Quantum free energy of a three-particle Fermi–Pasta–Ulam chain at T = 1

With ħ and Boltzmann's constant 1, H = (p_x² + p_y² + p_z²)/2 + V on the whole of space, and V = (1/2)x² − (1/2)xy + (1/2)y² − (1/2)yz + (1/2)z² + 2x⁴ + 2(x − y)⁴ + 2(y − z)⁴ + 2z⁴. Bound F = −T ln Z, where Z = tr e^(−H/T).

Bounds are rounded outwards (lower ones down, upper ones up), and the gaps between them come from the printed numbers, unless stated otherwise.

Expanded, V = 4x⁴ − 8x³y + 12x²y² − 8xy³ + 4y⁴ − 8y³z + 12y²z² − 8yz³ + 4z⁴ + (1/2)x² − (1/2)xy + (1/2)y² − (1/2)yz + (1/2)z².

Take a Gaussian state centred at 0 with covariances [1/5, 1/10, 1/20; 1/10, 1/4, 1/10; 1/20, 1/10, 1/5] in position and [9/5, −2/5, 0; −2/5, 9/5, −2/5; 0, −2/5, 9/5] in momentum. By Wick, ⟨x⁴⟩ = 3/25, ⟨x³y⟩ = 3/50, ⟨x²y²⟩ = 7/100, ⟨xy³⟩ = 3/40, ⟨y⁴⟩ = 3/16, ⟨y³z⟩ = 3/40, ⟨y²z²⟩ = 7/100, ⟨yz³⟩ = 3/50, ⟨z⁴⟩ = 3/25, ⟨x²⟩ = 1/5, ⟨xy⟩ = 1/10, ⟨y²⟩ = 1/4, ⟨yz⟩ = 1/10 and ⟨z²⟩ = 1/5, so ⟨H⟩ = 27/10 + 12/25 − 12/25 + 21/25 − 3/5 + 3/4 − 3/5 + 21/25 − 12/25 + 12/25 + 1/10 − 1/20 + 1/8 − 1/20 + 1/10 = 831/200. The covariances' product has eigenvalues (n + ½)² = (37 − 8√2)/100, 27/100, (37 + 8√2)/100, and those Bose occupations give the entropy S = Σ[(n + 1)ln(n + 1) − n ln n] ≈ 0.66957. Any state has ⟨H⟩ − TS ≥ F (Gibbs–Bogoliubov), so F ≤ 3.4855.

Oscillator states |n,m,l⟩ of frequencies 7/2, 4 and 7/2 have ⟨H⟩ = (24/49)n² + (6/7)nm + (3/8)m² + (6/7)ml + (24/49)l² + (551/196)n + (47/14)m + (551/196)l + 199/49, whose lowest values are 4.061, 7.362, 7.362, 7.793, 10.663, 11.643, 11.643. By Peierls's inequality their Boltzmann factors sum to at most Z, so all those with n, m, l ≤ 9 together give F ≤ 3.9650.

From below, V = (19/6)x² − (19/6)xy + (19/6)y² − (19/6)yz + (19/6)z² − 8/9 + P with P = 2(x² − 1/3)² + 2(x² − 2xy + y² − 1/3)² + 2(y² − 2yz + z² − 1/3)² + 2(z² − 1/3)² ≥ 0. Dropping P lowers every level, and leaves a harmonic well with floor −8/9, Hessian [19/3, −19/6, 0; −19/6, 19/3, −19/6; 0, −19/6, 19/3] and ω² = (38 − 19√2)/6, 19/3, (38 + 19√2)/6. The floor plus Σ T ln(2 sinh(ω/2T)), about −0.8889 + 0.3851 + 1.1741 + 1.6060, gives F ≥ 2.2763.

Another split, picked for its gap in a larger basis, is V = (17/2)x² − (17/2)xy + (17/2)y² − (17/2)yz + (17/2)z² − 8 + P with P = 2(x² − 1)² + 2(x² − 2xy + y² − 1)² + 2(y² − 2yz + z² − 1)² + 2(z² − 1)². Now keep P, and let Π project on the harmonic well's states of few quanta. The levels of ΠHΠ bound F from above. Replacing P by the smaller PΠ(ΠPΠ)⁻¹ΠP (Bazley–Fox) bounds it from below, and changes only finitely many harmonic levels, so the rest sum exactly. Gaps are relative to the estimated mean energy above V's minimum, Δ ≈ 4.20.
quanta | states | F ≥ | F ≤ | gap/Δ | time
1 | 4 | 1.741 | 3.629 | 45% | <0.01 s
2 | 10 | 3.002 | 3.474 | 11% | 0.02 s
3 | 20 | 3.340 | 3.448 | 2.6% | 0.02 s
4 | 35 | 3.398 | 3.424 | 0.62% | 0.02 s
6 | 84 | 3.4106 | 3.4125 | 0.045% | 0.07 s
8 | 165 | 3.41125 | 3.41153 | 0.0067% | 0.2 s
11 | 364 | 3.411338 | 3.411351 | 0.00031% | 2 s
14 | 680 | 3.4113414 | 3.4113423 | 2.1×10⁻⁵% | 5 s
With 35 states the first levels lie in [3.663, 3.666], [5.29, 5.37], [6.84, 6.94], [7.11, 7.22], [7.99, 8.12], [8.54, 9.05], [8.92, 9.32]. With the first split, 84 states would leave an unrounded gap of 0.44% of Δ. That split's harmonic bound beats the first row's lower bound.

These are the bounds on F over a range of temperatures, with each simple method's parameters chosen anew.
T | harmonic: F ≥ | 680 states | Gaussian: F ≤ | Peierls: F ≤
2 | 0.343 | [2.004, 2.005] | 2.165 | 3.001
1 | 2.276 | [3.411, 3.412] | 3.486 | 3.965
1/2 | 2.678 | [3.645, 3.646] | 3.700 | 4.055
1/4 | 2.727 | [3.663, 3.664] | 3.717 | 4.056